An electron in a layer with image forces, an electric field and a Robin wall: local-energy bounds

In effective atomic units, H = −½ d²/dz² − 0.25/z + 10z acts in the 1D continuum region 0 < z < 1, with ψ = 0 at z = 0 and ∂ψ/∂z = −2ψ at z = 1. The 1/z term is the attraction to an image charge. The electric force is 10, towards the left wall. Bound E, the lowest level, from both sides.

Bounds are rounded outwards (lower ones down, upper ones up). Gaps come from the printed numbers.

Put z = x and write ψ = f(x). On 0 < x < 1,
  Hf = [−2x f″ − (1 − 40x²)f]/(4x).
The boundary conditions are f(0) = 0 and f′(1) = −2f(1). If f > 0 inside, E lies between the extremes of the local energy e = Hf/f (Barta). For e to stay finite, f needs f″(0) = −½f′(0).

For f = a₀ + a₁x + a₂x² + a₃x³ that means a₀ = 0, a₁ + 4a₂ = 0 and 2a₀ + 3a₁ + 4a₂ + 5a₃ = 0, so f = 20x − 5x² − 8x³ = x(20 − 5x − 8x²). Then e = (101 + 808x − 200x² − 320x³)/(80 − 20x − 32x²), which is least at x = 0 and greatest at x = 1, so 1.2625 ≤ E ≤ 389/28.

Degree 4 allows:
  f = x(4 − x − 4x² + 2x³) = 4x − x² − 4x³ + 2x⁴,
  f′ = 4 − 2x − 12x² + 8x³,
  f″ = −2 − 24x + 24x²,
  4x·Hf = 49x² + 116x³ − 42x⁴ − 160x⁵ + 80x⁶,
  e = (49 + 116x − 42x² − 160x³ + 80x⁴)/(16 − 4x − 16x² + 8x³).
Expand both polynomials in x^j(1 − x)^(4 − j):
j | numerator | denominator | ratio
0 | 49 | 16 | 3.06
1 | 312 | 60 | 5.20
2 | 600 | 68 | 8.82
3 | 300 | 28 | 10.71
4 | 43 | 4 | 10.75
The denominators are positive, so f has no other zero and e is a weighted mean of the ratios. Rows 0 and 4 prove 3.06 ≤ E ≤ 10.75.

Degree 8 does better:
  f = x(68 − 17x − 178x² + 143x³ + 129x⁴ − 244x⁵ + 135x⁶ − 27x⁷) = 68x − 17x² − 178x³ + 143x⁴ + 129x⁵ − 244x⁶ + 135x⁷ − 27x⁸,
  f′ = 68 − 34x − 534x² + 572x³ + 645x⁴ − 1464x⁵ + 945x⁶ − 216x⁷,
  f″ = −34 − 1068x + 1716x² + 2580x³ − 7320x⁴ + 5670x⁵ − 1512x⁶,
  4x·Hf = 2153x² − 534x³ − 5983x⁴ + 7391x⁵ − 5376x⁶ + 8049x⁷ − 9733x⁸ + 5400x⁹ − 1080x¹⁰,
  e = (2153 − 534x − 5983x² + 7391x³ − 5376x⁴ + 8049x⁵ − 9733x⁶ + 5400x⁷ − 1080x⁸)/(272 − 68x − 712x² + 572x³ + 516x⁴ − 976x⁵ + 540x⁶ − 108x⁷).
Expand both polynomials in x^j(1 − x)^(8 − j):
j | numerator | denominator | ratio
0 | 2153 | 272 | 7.915
1 | 16690 | 2108 | 7.917
2 | 50563 | 6428 | 7.866
3 | 80847 | 10104 | 8.001
4 | 73854 | 9356 | 7.894
5 | 42673 | 5420 | 7.873
6 | 15393 | 1936 | 7.951
7 | 3120 | 396 | 7.879
8 | 287 | 36 | 7.972
Rows 2 and 3, rounded outwards, prove 7.866 ≤ E ≤ 8.002. Subdivision sharpens that to 7.910 ≤ E ≤ 7.973, with e least near x = 0.16.

The next level is Δ ≈ 10.0 higher. Polynomials fitted to flatten e about a numerical solution's energy, checked exactly, give:
degree | lower | upper | gap/Δ | seconds
5 | 7.63 | 8.19 | 0.056 | 0.008
7 | 7.86 | 7.97 | 0.011 | 0.01
9 | 7.9156 | 7.9197 | 4.1e-4 | 0.02
11 | 7.917631 | 7.917648 | 1.7e-6 | 0.02
14 | 7.917639721 | 7.917639767 | 4.6e-9 | 0.02

At E ≈ 7.918 the eigenfunction's series begins x − 0.25x² − 2.62x³ + 2.11x⁴ + 1.77x⁵, and f/68 begins x − 0.25x² − 2.62x³ + 2.10x⁴ + 1.90x⁵. The printed f of degree 8 has ⟨z⟩ ≈ 0.5311, against 0.5310 for the eigenfunction (both uncertified). Its bounds are 0.0063 Δ apart, while its mean energy is only 9.8e-8 Δ above E (from unrounded values).

Local-energy bounds on the same level with ∂ψ/∂z = −σψ at z = 1:
σ | lower | upper
0 | 7.245 | 7.246
1 | 7.652 | 7.653
10 | 8.603 | 8.604
∞ (ψ = 0) | 9.023 | 9.024